H₆⁵⁺ as a chain of three pairs, lowest π state: a lower bound from the local energy of a combination of Slater functions

An electron moves around these fixed nuclei, with positions (x, y, z) in bohr:
  1: charge 1 at (0, 0, −20.3)
  2: charge 1 at (0, 0, −13.3)
  3: charge 1 at (0, 0, −3.5)
  4: charge 1 at (0, 0, 3.5)
  5: charge 1 at (0, 0, 13.3)
  6: charge 1 at (0, 0, 20.3)
E is the lowest level that is odd in x. In atomic units, without the constant repulsion between the nuclei, H = −∇²/2 + V, where V is the sum over the nuclei of −(charge)/(distance from the nucleus). The lowest such state is χ = x times a positive function, as it has no nodes beyond those that its symmetry forces. Since ∇²χ = 0, ∇²(χf) = χΔf, where Δf = ∇²f + 2∇χ·∇f/χ.
A variational calculation with many Gaussians gives E ≈ −0.5273 (computed). The task is to prove a lower bound without a basis set.

Terms that are alike share a coefficient, and are written as sums:
  Σ is over all the nuclei
  Σ_A is over nuclei 1 and 6
  Σ_B is over nuclei 2 and 5
  Σ_C is over nuclei 3 and 4
  Σ_K is over the pairs (1, 2) and (6, 5), 7.0 apart
  Σ_L is over the pair (3, 4), 7.0 apart
  Σ_M is over the pairs (2, 3) and (5, 4), 9.8 apart
Inside a sum, a is the electron's distance from the first nucleus and b from the second. So |∇a| = 1 and Δa = 4/a, and c = ∇a·∇b is the cosine of the angle between the directions to the two nuclei. Also r² = x² + y² + z².

For a positive function P, which may have cusps but no kink across a surface, the local energy of φ = χP is
  W = Hφ/φ = V − ΔP/(2P).
For any state ψ of this symmetry, integration by parts gives ⟨ψ|H − W|ψ⟩ = ∫|∇ψ − ψ∇φ/φ|²/2 ≥ 0, so E ≥ inf W (Barta's inequality). If P is a linear combination of fixed functions, W ≥ a given bound is one linear constraint on the coefficients for each point, so the best bound comes from linear programs, and needs no integrals. Only a few constraints are active. Adding a multiple of f to P changes W at the rate ((V − W)f − Δf/2)/P. The sum of these rates, weighted by the active constraints' Lagrange multipliers, is the rate at which the best bound starts to change, so it gives the coefficient's sign. The exception is an f that outgrows P far away, as a negative coefficient would then make P negative. Limits are for ε → 0⁺. Where W diverges, the constraint is that its leading coefficient is not negative, and the rates are those of that coefficient. The rates use the printed coefficients. Multipliers and optimized values are only computed. The multipliers add up to 1, apart from those where W diverges, and negligible ones are left out. “Proved” means that P > 0 and W ≥ the bound were verified for all configurations by interval arithmetic on boxes, with 1/r as a coordinate far away, and with each pole bounded through its coefficient. Proved bounds are rounded down, and the gaps and their percentages come from the bounds and E as printed.

Far away, W tends to −k²/2 if P falls off as exp(−kr), so the bound can only approach E if k ≤ √(−2E) ≈ 1.03. Start with equal orbitals on all the nuclei, P = Σ(exp(−0.99a)). At a nucleus, W has a pole with coefficient 1.98/P minus the charge. For one nucleus of each kind:
  nucleus 1: P ≈ 1.001, coefficient 0.978
  nucleus 2: P ≈ 1.001, coefficient 0.978
  nucleus 3: P ≈ 1.001, coefficient 0.978
No pole is negative, and E ≥ −0.75 is proved, which leaves a gap of 0.22 to the computed E. W is lowest at (0, 0, 0), 3.5 from nuclei 3 and 4, which is constraint (1).

Each new term comes from a scan of simple ones, with exponents and constants sized from the variational calculation. Every candidate in turn is added, with all the coefficients roughly optimized, and is set aside if that fails or makes them very large. One of the rest is picked by how close its bound comes to the computed E, with a penalty for a long formula. The other candidates shown are sampled afterwards, favouring those that gain, but leaving out any that beat it or nearly tie. Pairs of the candidates shown are tried too, though some may be skipped. A pair is kept only if it looks clearly better than those tried that include the term picked and have no tiny coefficient. The search also tries dropping a term that it added earlier. These tries are reported only when they are adopted.

Round 1. About 110 candidates are tried for a term βf, including these:
  f = Σ_L(ab exp(−0.495a − 0.495b)), Δf = Σ_L((4a/b + 4b/a − 0.99a(3 + c) − 0.99b(3 + c) + 2c + 0.49005ab(1 + c)) exp(−0.495a − 0.495b)). It outgrows P far away, so β ≥ 0.
  f = Σ_M((b² − a²) exp(−1.5b)), Δf = Σ_M((6a²/b − 12b − 2.25a² + 6ac + 2.25b²) exp(−1.5b)).
  f = Σ_L(exp(−0.75a − 0.75b)), Δf = Σ_L((−3/a − 3/b + 1.125 + 1.125c) exp(−0.75a − 0.75b)).
  f = Σ_L(exp(−0.99b)/(3 + a) + exp(−0.99a)/(3 + b)), Δf = Σ_L((−3.96/(a(3 + b)) + 0.9801/(3 + b) − 4/(b(3 + b)²) + 1.98c/(3 + b)² + 2/(3 + b)³) exp(−0.99a) + (−3.96/(b(3 + a)) + 0.9801/(3 + a) − 4/(a(3 + a)²) + 1.98c/(3 + a)² + 2/(3 + a)³) exp(−0.99b)).
  f = Σ_C(a² exp(−0.99a)), Δf = Σ_C((10 − 7.92a + 0.9801a²) exp(−0.99a)). It outgrows P far away, so β ≥ 0.
  f = Σ_L((a − b) exp(−0.99a) + (b − a) exp(−0.99b)), Δf = Σ_L((4/a − 3.96(a − b)/a − 4/b + 1.98(c − 1) + 0.9801(a − b)) exp(−0.99a) + (−4/a + 4/b − 3.96(b − a)/b + 1.98(c − 1) + 0.9801(b − a)) exp(−0.99b)).
With all the coefficients optimized again:
  f | rate at (1) | best β | bound
  Σ_L(ab exp(−0.495a − 0.495b)) | 1.5 | 1.0 | −0.724
  Σ_M((b² − a²) exp(−1.5b)) | 4.6 | 0.0051 | −0.737
  Σ_L(exp(−0.75a − 0.75b)) | 0.066 | no gain (meaning under about 1% of what is left to gain)
  Σ_L(exp(−0.99b)/(3 + a) + exp(−0.99a)/(3 + b)) | 0.033 | no gain
  Σ_C(a² exp(−0.99a)) | 1.9 | 0.059 | −0.681
  Σ_L((a − b) exp(−0.99a) + (b − a) exp(−0.99b)) | 2.0 | no gain
Keep Σ_C(a² exp(−0.99a)), so that P = Σ(exp(−0.99a)) + β Σ_C(a² exp(−0.99a)).
With β = 0.06, E ≥ −0.681 is proved, which leaves a gap of 0.15.
At the optimum, the active constraints are:
  (1) (0, 0, 16.8), 3.5 from nuclei 5 and 6: multiplier 0.996
  (2) (0, 0, 9), 4.3 from nucleus 5: multiplier 0.004

Round 2. About 110 candidates are tried for a term γf, including these:
  f = Σ_K((b − a) exp(−0.99b)), Δf = Σ_K((−4/a + 4/b − 3.96(b − a)/b + 1.98(c − 1) + 0.9801(b − a)) exp(−0.99b)).
  f = Σ_L(b² exp(−0.99a) + a² exp(−0.99b)), Δf = Σ_L((10 − 3.96b²/a + 0.9801b² − 3.96bc) exp(−0.99a) + (10 − 3.96a²/b + 0.9801a² − 3.96ac) exp(−0.99b)).
  f = Σ_K(ab exp(−0.495a − 0.495b)), Δf = Σ_K((4a/b + 4b/a − 0.99a(3 + c) − 0.99b(3 + c) + 2c + 0.49005ab(1 + c)) exp(−0.495a − 0.495b)).
  f = Σ_K(exp(−0.495a − 0.495b)), Δf = Σ_K((−1.98/a − 1.98/b + 0.49005(1 + c)) exp(−0.495a − 0.495b)).
  f = Σ_B(a² exp(−0.99a)), Δf = Σ_B((10 − 7.92a + 0.9801a²) exp(−0.99a)).
  f = Σ_K((a² − b²) exp(−1.5a)), Δf = Σ_K((−12a + 6b²/a + 2.25a² − 2.25b² + 6bc) exp(−1.5a)).
With all the coefficients optimized again:
  f | rates at (1), (2) | weighted sum | best γ | bound
  Σ_K((b − a) exp(−0.99b)) | 0.99, −0.11 | 0.99 | 0.028 | −0.663
  Σ_L(b² exp(−0.99a) + a² exp(−0.99b)) | −0.0042, 0.38 | −0.0027 | no gain
  Σ_K(ab exp(−0.495a − 0.495b)) | 1.5, 0.016 | 1.5 | 0.91 | −0.652
  Σ_K(exp(−0.495a − 0.495b)) | 0.24, −0.0026 | 0.24 | 0.30 | −0.657
  Σ_B(a² exp(−0.99a)) | 0.97, 1.8 | 0.97 | 0.093 | −0.628
  Σ_K((a² − b²) exp(−1.5a)) | 1.8, −0.00012 | 1.8 | 0.010 | −0.671
Keep Σ_B(a² exp(−0.99a)), so that P = Σ(exp(−0.99a)) + β Σ_C(a² exp(−0.99a)) + γ Σ_B(a² exp(−0.99a)).
With γ = 0.09 and β = 0.23, E ≥ −0.629 is proved, which leaves a gap of 0.10.
At the optimum, the active constraints are:
  (1) (0, 0, 0), 3.5 from nuclei 3 and 4: multiplier 0.845
  (2) (0, 0, 1.9), 1.6 from nucleus 4: multiplier 0.15
  (3) (0, 0, 17), 3.3 from nucleus 6: multiplier 0.005

Round 3. About 100 candidates are tried for a term δf, including these:
  f = Σ_M((b² − a²) exp(−3b)), Δf = Σ_M((12a²/b − 24b − 9a² + 12ac + 9b²) exp(−3b)).
  f = Σ_M((a + b) exp(−0.495a − 0.495b)), Δf = Σ_M((4/a − 1.98(a + b)/a + 4/b − 1.98(a + b)/b − 1.98(1 + c) + 0.49005(1 + c)(a + b)) exp(−0.495a − 0.495b)).
  f = Σ_M((b² − a²) exp(−1.5b)).
  f = Σ_L(exp(−0.495a − 0.495b)/(a + b)), Δf = Σ_L((−1.98/(a(a + b)) − 1.98/(b(a + b)) + 0.49005(1 + c)/(a + b) − 4/(a(a + b)²) − 4/(b(a + b)²) + 1.98(1 + c)/(a + b)² + 4(1 + c)/(a + b)³) exp(−0.495a − 0.495b)).
  f = Σ_K(exp(−0.495a − 0.99b)), Δf = Σ_K((−1.98/a − 3.96/b + 0.245025(5 + 4c)) exp(−0.495a − 0.99b)).
  f = Σ_K(ab exp(−0.495a − 0.495b)).
With all the coefficients optimized again:
  f | best δ | bound
  Σ_M((b² − a²) exp(−3b)) | no gain
  Σ_M((a + b) exp(−0.495a − 0.495b)) | −0.27 | −0.626
  Σ_M((b² − a²) exp(−1.5b)) | −0.0039 | −0.626
  Σ_L(exp(−0.495a − 0.495b)/(a + b)) | 4.6 | −0.604
  Σ_K(exp(−0.495a − 0.99b)) | no gain
  Σ_K(ab exp(−0.495a − 0.495b)) | no gain
Keep Σ_L(exp(−0.495a − 0.495b)/(a + b)), so that P = Σ(exp(−0.99a)) + β Σ_C(a² exp(−0.99a)) + γ Σ_B(a² exp(−0.99a)) + δ Σ_L(exp(−0.495a − 0.495b)/(a + b)).
With δ = 5, γ = 0.29 and β = 0.08, E ≥ −0.606 is proved, which leaves a gap of 0.079.

Round 4. So far k = 0.99. Try other values in P = Σ(exp(−ka)) + β Σ_C(a² exp(−ka)) + γ Σ_B(a² exp(−ka)) + δ Σ_L(exp(−0.5ka − 0.5kb)/(a + b)), optimizing the coefficients for each:
  k = 0.73: −0.6031
  k = 0.82: −0.5965
  k = 0.89: −0.5962
  k = 0.96: −0.6009
  k = 0.99: −0.6044
  k = 1: −0.6057
Keep k = 0.89, so that P = Σ(exp(−0.89a)) + β Σ_C(a² exp(−0.89a)) + γ Σ_B(a² exp(−0.89a)) + δ Σ_L(exp(−0.445a − 0.445b)/(a + b)).
With δ = 5, γ = 0.2 and β = 0.05, E ≥ −0.598 is proved, which leaves a gap of 0.071.
At the optimum, the active constraints are:
  (1) (0, 0, 17.23), 3.1 from nucleus 6: multiplier 0.946
  (2) (0, 0, 14.8), 1.5 from nucleus 5: multiplier 0.05
  (3) (0, 0, 7.4), 3.9 from nucleus 4: multiplier 0.004

Round 5. About 100 candidates are tried for a term ηf, including these:
  f = Σ_M((a + b) exp(−0.445a − 0.445b)), Δf = Σ_M((4/a − 1.78(a + b)/a + 4/b − 1.78(a + b)/b − 1.78(1 + c) + 0.39605(1 + c)(a + b)) exp(−0.445a − 0.445b)).
  f = Σ_M(exp(−0.445a − 0.445b)), Δf = Σ_M((−1.78/a − 1.78/b + 0.39605(1 + c)) exp(−0.445a − 0.445b)).
  f = Σ_K(exp(−0.89a − 0.445b)), Δf = Σ_K((−3.56/a − 1.78/b + 0.198025(5 + 4c)) exp(−0.89a − 0.445b)).
  f = Σ_K(b exp(−0.89a)), Δf = Σ_K((4/b − 3.56b/a + 0.7921b − 1.78c) exp(−0.89a)).
With all the coefficients optimized again:
  f | rates at (1), (2), (3) | weighted sum | best η | bound
  Σ_M((a + b) exp(−0.445a − 0.445b)) | −0.0074, −0.018, 0.27 | −0.0068 | −0.15 | −0.595
  Σ_M(exp(−0.445a − 0.445b)) | −0.00055, −0.0016, 0.039 | −0.00044 | no gain
  Σ_K(exp(−0.89a − 0.445b)) | 0.033, 0.0035, −0.0000053 | 0.031 | 4.3 | −0.570
  Σ_K(b exp(−0.89a)) | −0.46, −0.058, −0.00015 | −0.44 | −0.037 | −0.579
Keep Σ_K(exp(−0.89a − 0.445b)), so that P = Σ(exp(−0.89a)) + β Σ_C(a² exp(−0.89a)) + γ Σ_B(a² exp(−0.89a)) + δ Σ_L(exp(−0.445a − 0.445b)/(a + b)) + η Σ_K(exp(−0.89a − 0.445b)).
With η = 4, δ = 10, γ = 0.18 and β = 0.14, E ≥ −0.572 is proved, which leaves a gap of 0.045.

Round 6. About 100 candidates are tried for a term ζf, including these:
  f = Σ_M(ab exp(−0.75a − 0.75b)), Δf = Σ_M((4a/b + 4b/a − 1.5a(3 + c) − 1.5b(3 + c) + 2c + 1.125ab(1 + c)) exp(−0.75a − 0.75b)).
  f = Σ_A(a² exp(−0.89a)), Δf = Σ_A((10 − 7.12a + 0.7921a²) exp(−0.89a)).
  f = Σ_L(exp(−0.75a − 0.75b)).
  f = Σ_M(exp(−0.75a − 0.75b)), Δf = Σ_M((−3/a − 3/b + 1.125 + 1.125c) exp(−0.75a − 0.75b)).
With all the coefficients optimized again:
  f | best ζ | bound
  Σ_M(ab exp(−0.75a − 0.75b)) | 1.1 | −0.555
  Σ_A(a² exp(−0.89a)) | no gain
  Σ_L(exp(−0.75a − 0.75b)) | 11 | −0.569
  Σ_M(exp(−0.75a − 0.75b)) | 11 | −0.554
Keep Σ_M(exp(−0.75a − 0.75b)), so that P = Σ(exp(−0.89a)) + β Σ_C(a² exp(−0.89a)) + γ Σ_B(a² exp(−0.89a)) + δ Σ_L(exp(−0.445a − 0.445b)/(a + b)) + η Σ_K(exp(−0.89a − 0.445b)) + ζ Σ_M(exp(−0.75a − 0.75b)).
With ζ = 10, η = 3, δ = 30, γ = 0.09 and β = 0.126, E ≥ −0.555 is proved, which leaves a gap of 0.028.

In all, P = Σ(exp(−0.89a)) + 0.126 Σ_C(a² exp(−0.89a)) + 0.09 Σ_B(a² exp(−0.89a)) + 30 Σ_L(exp(−0.445a − 0.445b)/(a + b)) + 3 Σ_K(exp(−0.89a − 0.445b)) + 10 Σ_M(exp(−0.75a − 0.75b))
gives E ≥ −0.555. The gap is 5.3% of the binding energy, −E.